Rabi model: lowest level of a sector

A doublet (σz = ±1, σ₊ = σ₋† = |↑⟩⟨↓|) couples to an untruncated oscillator a. In units of a's quantum,
H = a†a + 1.5σz + (a + a†)(σ₊ + σ₋).
Enclose the lowest energy E among the states that H connects to |0,↑⟩ (no quanta).

Bounds are rounded outwards (lower ones down, upper ones up). Gaps, misses and percentage errors come from the printed numbers.

aσ₋ annihilates |0,↑⟩, and a†σ₋ and a†σ₊ alternately generate |0,↑⟩, |1,↓⟩, |2,↑⟩, |3,↓⟩, |4,↑⟩, …. In this chain d(n) = ⟨n|H|n⟩ and β(n) = ⟨n−1|H|n⟩², counting sites from 0.
|2j,↑⟩: d(2j) = 2j + 1.5, β(2j) = 2j.
|2j+1,↓⟩: d(2j+1) = (2j+1) − 1.5 = 2j − 0.5, β(2j+1) = 2j+1.
Thus d = 1.5, −0.5, 3.5, 1.5, 5.5, 3.5, 7.5, 5.5, … and β = 0, 1, 2, 3, 4, 5, 6, 7, ….

For any weight q > 0, a link can lower the energy by at most qψ(n)² + (β/q)ψ(n−1)², by a completed square. So H ≥ diag R, with R(n) = d(n) − q(n) − β(n+1)/q(n+1) and q(0) = 0. The weights q(2j) = 2j and q(2j+1) = 0.32(2j+1) give
R(2j) = 2j + 1.5 − 2j − 3.125 = −1.625,
R(2j+1) = 2j − 0.5 − 0.32(2j+1) − 1 = 1.36j − 1.82.
So R = −1.625, −1.82, −1.625, −0.46, −1.625, … and E ≥ R(1) = −1.82.

Now keep sites 0 to 7 exact. For the tail, q(2j) = 0.625(2j) and q(2j+1) = 0.625(2j+1) give
R(2j) = 2j + 1.5 − 0.625(2j) − 1.6 = 0.75j − 0.1,
R(2j+1) = 2j − 0.5 − 0.625(2j+1) − 1.6 = 0.75j − 2.725.
Beyond site 7, R(n) ≥ R(9) = 0.275 ≥ x = −1.408, so there the pivots of H − x, eliminated inwards by p(n) = d(n) − x − β(n+1)/p(n+1), are at least q(n). From q(8) = 5, rounding down:
p(7): 6.908 − 8/5 → 5.308
p(6): 8.908 − 7/5.308 → 7.589
p(5): 4.908 − 6/7.589 → 4.117
p(4): 6.908 − 5/4.117 → 5.693
p(3): 2.908 − 4/5.693 → 2.205
p(2): 4.908 − 3/2.205 → 3.547
p(1): 0.908 − 2/3.547 → 0.344
p(0): 2.908 − 1/0.344 → 0.001
All are positive, so E ≥ −1.408. The state ψ = (17, −50, 20, −16, 5, −3, 1) has Σψ² = 3480 and Σdψ² = 433.5 − 1250 + 1400 + 384 + 137.5 + 31.5 + 7.5 = 1144, and the links subtract 2(850√1 + 1000√2 + 320√3 + 80√4 + 15√5 + 3√6) ≥ 6038.7, so ⟨H⟩ ≤ (1144 − 6038.7)/3480 ≤ −1.406.

The coupling lowers the level by S = d(1) − E ≈ 0.908. Each row is a separate certificate, whose pivots keep more digits than the worked ones.
last site kept | lower (pivots) | upper (chain cut there) | gap/S | time
1 | −2.36 | −0.91 | 1.6 | 3 ms
2 | −1.98 (tail) | −1.27 | 0.78 | 3 ms
4 | −1.412 | −1.399 | 0.014 | 3 ms
6 | −1.40781 | −1.40743 | 4.2e-4 | 3 ms
8 | −1.4076834 | −1.4076774 | 6.6e-6 | 4 ms
10 | −1.407681370 | −1.407681309 | 6.7e-8 | 4 ms
(tail): set by the least R further out.

The bound −1.82 misses by 45% of S, of which 35% is ⟨R⟩ − R(1) and 65% the dropped squares. Uncertified, ⟨a†a⟩ ≈ 1.21 and ⟨σz⟩ ≈ −0.584.

Second-order perturbation theory about site 1 gives −0.5 − 1/2 − 2/4 ≈ −1.500, which is too low by 10% of S. Without the even links (rotating-wave approximation) the lowest level is in the pair |0,↑⟩, |1,↓⟩, at 0.5 − √(1² + 1) ≈ −0.9142, which is too high by 54% of S.

With the couplings scaled by λ, new round weights, and the miss and S taken from each row's upper bound:
λ | bound from the least R | E | its miss/S
0.25 | −0.6125 | [−0.5619, −0.5618] | 82%
0.5 | −0.875 | [−0.741, −0.740] | 56%
1.5 | −3.250 | [−2.511, −2.510] | 37%
2 | −5.125 | [−4.151, −4.150] | 27%
3 | −10.30 | [−9.07, −9.06] | 14%